10 + 5 unequal charges on the sphere S³ with the logarithmic repulsion −ln r

15 classical particles lie on the unit sphere in ℝ⁴: 10 of kind A with charge q = 1 and 5 of kind B with charge q = 6. A pair at chord distance r has the energy qq′ times −ln r. Enclose the lowest total energy E₀.

Bounds are rounded outwards (lower ones down, upper ones up). Unless stated otherwise, gaps come from the printed bounds.

With t = x·y = 1 − r²/2, two unit charges have f(t) = −½ ln(2 − 2t). The zonal polynomials of S³ are P₁ = t, P₂ = (4t² − 1)/3, P₃ = 2t³ − t, P₄ = (16t⁴ − 12t² + 1)/5, … By the addition theorem, Σ_ij z_i z_j P_k(t_ij) ≥ 0 for any weights z.

First take z = q. Then any h = Σ c_k P_k ≤ f with c₁, c₂, … ≥ 0 gives E₀ ≥ [1600c₀ − 190h(1)]/2, as Σq = 40 and Σq² = 190. That is the Delsarte–Yudin problem for M = 160/19 ≈ 8.421 equal particles. If their low multipoles vanished, a particle's partners would have Σ t^j = M⟨t^j⟩ − 1, with the uniform average ⟨t^j⟩, that is −1, 1.1053, −1, 0.0526, … The best h of degree m touches f at the nodes t of their Gauss or Radau rule, with weights w, and proves 95 Σ w f. The table uses the unrounded t and w.
m | t (w) | f(t) | lower bound
1 | −0.135 (7.42) | −0.4098 | −288.9
2 | −1 (1.1), 0.016 (6.32) | −0.6931, −0.3383 | −275.71
3 | −0.911 (1.32), 0.034 (6.1) | −0.6703, −0.3294 | −275.11

A single h touches f at the same t for all pairs, whatever their charges. Instead give pairs of the kinds a and b their own h_ab = c_ab + Σ G_k[a, b] P_k ≤ f. If the matrices G_k are positive semidefinite, each multipole term T_k = ½ Σ_ij q_i q_j G_k[a_i, a_j] P_k(t_ij) is nonnegative, and E is a constant plus Σ_pairs qq′(f − h_ab) + Σ T_k. A certificate of degree 4, checked in interval arithmetic, is
h_AA = −0.26656 + 0.6252 P₁ + 0.2993 P₂ + 0.1598 P₃ + 0.059 P₄
h_AB = −0.28587 + 0.553 P₁ + 0.1858 P₂ + 0.0399 P₃ − 0.0034 P₄
h_BB = −0.30955 + 0.4892 P₁ + 0.1154 P₂ + 0.01 P₃ + 0.0002 P₄
The G_k pass an exact positivity test, with determinants 3.9×10⁻⁵, 1.8×10⁻⁵, 6.0×10⁻⁶, 2.4×10⁻⁷. The constant is qq′c_ab for each pair, less ½q² Σ_k G_k[a, a] for each particle:
E₀ ≥ 45 × (−0.26656) + 300 × (−0.28587) + 360 × (−0.30955) − 5 × 1.1433 − 90 × 0.6148 = −270.2427.

Semidefinite programs give the best certificates. The middle columns are the dual optimum's nearest shell with at least 0.05 partners, as t (partners), and are uncertified.
degree | A around A | A around B | B around B | lower bound | seconds
1 | 0.073 (9) | −0.063 (10) | −0.22 (4) | −287.6 | 0.05
2 | 0.357 (8.6) | 0.132 (7.63) | −0.153 (3.84) | −273.56 | 0.08
4 | 0.637 (4.11) | 0.198 (7.34) | −0.153 (3.68) | −270.224 | 0.1
5 | 0.666 (3.68) | 0.227 (6.68) | −0.152 (3.7) | −269.842 | 0.2
9 | 0.665 (3.6) | 0.232 (6.6) | −0.151 (3.7) | −269.814 | 0.3
16 | 0.665 (3.6) | 0.232 (6.6) | −0.151 (3.7) | −269.814 | 0.5

The best of 800 numerical descents has its nearest pairs in these ranges (up to four in a row).
pairs | t (partners) | energy of all such pairs
A around A | 0.7 to 0.65 (1.8), 0.51 (0.4), 0.38 to 0.34 (0.6), 0.27 to 0.21 (1) | −12.599
A around B | 0.35 to 0.17 (6.6), −0.0009 (0.4), −0.42 (0.4), −0.52 to −0.56 (0.8) | −95.732
B around B | −0.12 to −0.17 (3.2), −0.45 (0.4), −0.7 (0.4) | −161.051
So −269.814 ≤ E₀ ≤ −269.382. Relative to the correlation energy (the 93.13 saved over random positions), the gap is 6.2% with a single h of degree 3, and with matrices 20% at degree 1, 4.5% at 2, 0.90% at 4, 0.49% at 5, 0.46% at 9 and 0.46% at 16.

From unrounded values, the last gap comes from f − h on BB pairs (23%), f − h on AB pairs (22%), T₅ (18%), T₆ (14%) and other terms, each no larger (23% in all). In the degree-16 certificate, the top eigenvectors of G₁, G₂, …, times the charges, weight a B 5.25, 3.65, 1.43, −0.52, −1.42, −1.08 times as much as an A, against the charge ratio 6.